Sharing out the kinetic energy in Li₂He₂H₃¹²⁺ as a piece of the simple cubic lattice

Nuclei 1–7, of charges 2, 1, 3, 1, 3, 1, 2, are fixed at (0,0,0), (0,1,0), (1,0,0), (1,0,1), (1,1,1), (2,1,0) and (2,1,1), in units of 0.6. An electron in ℝ³, at distances r₁, …, r₇ from them, has H = −½Δ − 2/r₁ − 1/r₂ − 3/r₃ − 1/r₄ − 3/r₅ − 1/r₆ − 2/r₇ in atomic units. How well do fragments of fewer than 7 nuclei bound its ground energy E from below?

Bounds are rounded outwards (lower ones down, upper ones up). Gaps, and the percentages of them closed, come from the printed bounds.

The point group C₂ makes the sites within {1,7}, {2,6} and {3,5} equivalent. The distances are
site | to 1 | to 2 | to 3 | to 4 | to 5 | to 6 | to 7
1 | 0 | 0.6 | 0.6 | 0.849 | 1.04 | 1.34 | 1.47
2 | 0.6 | 0 | 0.849 | 1.04 | 0.849 | 1.2 | 1.34
3 | 0.6 | 0.849 | 0 | 0.6 | 0.849 | 0.849 | 1.04
4 | 0.849 | 1.04 | 0.6 | 0 | 0.6 | 1.04 | 0.849

If H is an average of Hamiltonians with charges on fewer sites, E is at least the average of their ground energies, since H's ground state is a trial state for each of these fragments. If each fragment's weight is shared among its images under C₂, it's enough to match the total charges 4 on {1,7}, 2 on {2,6}, 6 on {3,5} and 1 on {4}. Single atoms do best with charge 13 each and the weights 4/13, 2/13, 6/13 and 1/13, which gives E ≥ −84.5. For more sites, a search with linear programs picks weights, and charges in steps of 1. Beyond pairs it skips some sets of sites, favouring the most spread out. Pairs are certified in spheroidal coordinates, larger fragments by Birman–Schwinger.

With nearest-neighbour pairs:
−½Δ − 5/r₁ − 8/r₂ (sites 0.6 apart) ≥ −40.50, weight 1/4
−½Δ − 5/r₁ − 8/r₃ (sites 0.6 apart) ≥ −40.50, weight 11/20
−½Δ − 8/r₃ − 5/r₄ (sites 0.6 apart) ≥ −40.50, weight 1/5
The charges add up: (1/4)(5) + (11/20)(5) = 4 on {1,7}; (1/4)(8) = 2 on {2,6}; (11/20)(8) + (1/5)(8) = 6 on {3,5}; (1/5)(5) = 1 on {4}. So E ≥ −(1/4)(40.50) − (11/20)(40.50) − (1/5)(40.50) ≥ −40.50.

With all pairs:
−½Δ − 6/r₁ − 6/r₆ (sites 1.34 apart) ≥ −22.57, weight 1/6
−½Δ − 6/r₁ − 6/r₇ (sites 1.47 apart) ≥ −22.14, weight 1/4
−½Δ − 6/r₂ − 6/r₄ (sites 1.04 apart) ≥ −24.14, weight 1/12
−½Δ − 7/r₂ − 7/r₄ ≥ −31.46, weight 1/14
−½Δ − 7/r₃ − 7/r₅ (sites 0.849 apart) ≥ −33.37, weight 3/7
The charges add up: (1/6)(6) + (1/4)(12) = 4 on {1,7}; (1/6)(6) + (1/12)(6) + (1/14)(7) = 2 on {2,6}; (3/7)(14) = 6 on {3,5}; (1/12)(6) + (1/14)(7) = 1 on {4}. So E ≥ −(1/6)(22.57) − (1/4)(22.14) − (1/12)(24.14) − (1/14)(31.46) − (3/7)(33.37) ≥ −27.86.

With triples:
−½Δ − 4/r₁ − 4/r₃ − 5/r₅ (sites 0.6, 1.04, 0.849 apart) ≥ −22.53, weight 33/65
−½Δ − 5/r₁ − 4/r₄ − 5/r₇ (sites 0.849, 1.47, 0.849 apart) ≥ −21.68, weight 17/130
−½Δ − 4/r₁ − 4/r₅ − 4/r₆ (sites 1.04, 1.34, 0.849 apart) ≥ −17.48, weight 43/260
−½Δ − 5/r₂ − 5/r₃ − 5/r₅ (sites 0.849, 0.849, 0.849 apart) ≥ −26.44, weight 1/13
−½Δ − 4/r₂ − 4/r₄ − 4/r₆ (sites 1.04, 1.2, 1.04 apart) ≥ −16.71, weight 31/260
The charges add up: (33/65)(4) + (17/130)(10) + (43/260)(4) = 4 on {1,7}; (43/260)(4) + (1/13)(5) + (31/260)(8) = 2 on {2,6}; (33/65)(9) + (43/260)(4) + (1/13)(10) = 6 on {3,5}; (17/130)(4) + (31/260)(4) = 1 on {4}. So E ≥ −(33/65)(22.53) − (17/130)(21.68) − (43/260)(17.48) − (1/13)(26.44) − (31/260)(16.71) ≥ −21.20.

With quadruples:
−½Δ − 3/r₁ − 3/r₃ − 4/r₅ − 2/r₆ (sites 0.6, 1.04, 1.34, 0.849, 0.849, 0.849 apart) ≥ −18.07, weight 1/2
−½Δ − 4/r₁ − 4/r₃ − 4/r₅ − 4/r₇ (sites 0.6, 1.04, 1.47, 0.849, 1.04, 0.6 apart) ≥ −25.12, weight 3/16
−½Δ − 3/r₁ − 3/r₄ − 3/r₅ − 3/r₆ (sites 0.849, 1.04, 1.34, 0.6, 1.04, 0.849 apart) ≥ −17.30, weight 1/4
−½Δ − 4/r₁ − 4/r₄ − 4/r₅ − 4/r₆ ≥ −25.28, weight 1/16
The charges add up: (1/2)(3) + (3/16)(8) + (1/4)(3) + (1/16)(4) = 4 on {1,7}; (1/2)(2) + (1/4)(3) + (1/16)(4) = 2 on {2,6}; (1/2)(7) + (3/16)(8) + (1/4)(3) + (1/16)(4) = 6 on {3,5}; (1/4)(3) + (1/16)(4) = 1 on {4}. So E ≥ −(1/2)(18.07) − (3/16)(25.12) − (1/4)(17.30) − (1/16)(25.28) ≥ −19.65.

All 7 nuclei together, with 9 Sturmian shells each, give −18.694 ≤ E ≤ −18.626 in 1.3 s. Gaps are measured from −18.626.
fragments | site sets tried | lower | gap/(−E) | previous gap closed | added time
atoms | 4 | −84.5 | 354% | – | –
nearest-neighbour pairs | 3 | −40.50 | 117% | 67% | 0.3 s
all pairs | 11 | −27.86 | 50% | 58% | 1.2 s
triples | 11 | −21.20 | 14% | 72% | 28 s
quadruples | 9 | −19.65 | 5.5% | 60% | 38 s

By weight, the chosen pairs are 1.12 apart, against 0.907 over all 21 pairs. Searching again without one pair and its equivalents takes −27.86 to −28.69 for {3,5}, −28.22 for {2,4}, −27.95 for {1,7} and −27.88 for {1,6}. The pair bound lets each fragment choose its own state, with these uncertified moments:
state | ⟨−½Δ⟩ | ⟨1/r⟩ at 1,7 | ⟨1/r⟩ at 2,6 | ⟨1/r⟩ at 3,5 | ⟨1/r⟩ at 4
{1,6}, charges 6, 6 | 17.5 | 3.34 | 3.34 | – | –
{1,7}, charges 6, 6 | 17.7 | 3.32 | – | – | –
{2,4}, charges 6, 6 | 16.7 | – | 3.40 | – | 3.40
{2,4}, charges 7, 7 | 23.5 | – | 3.92 | – | 3.92
{3,5}, charges 7, 7 | 22.4 | – | – | 3.98 | –
all 7 | 5.0 | 1.42 | 1.28 | 2.27 | 1.88
On average they pay 20.0 of kinetic energy for 47.9 of attraction, where the real state pays 5.0 for 23.6.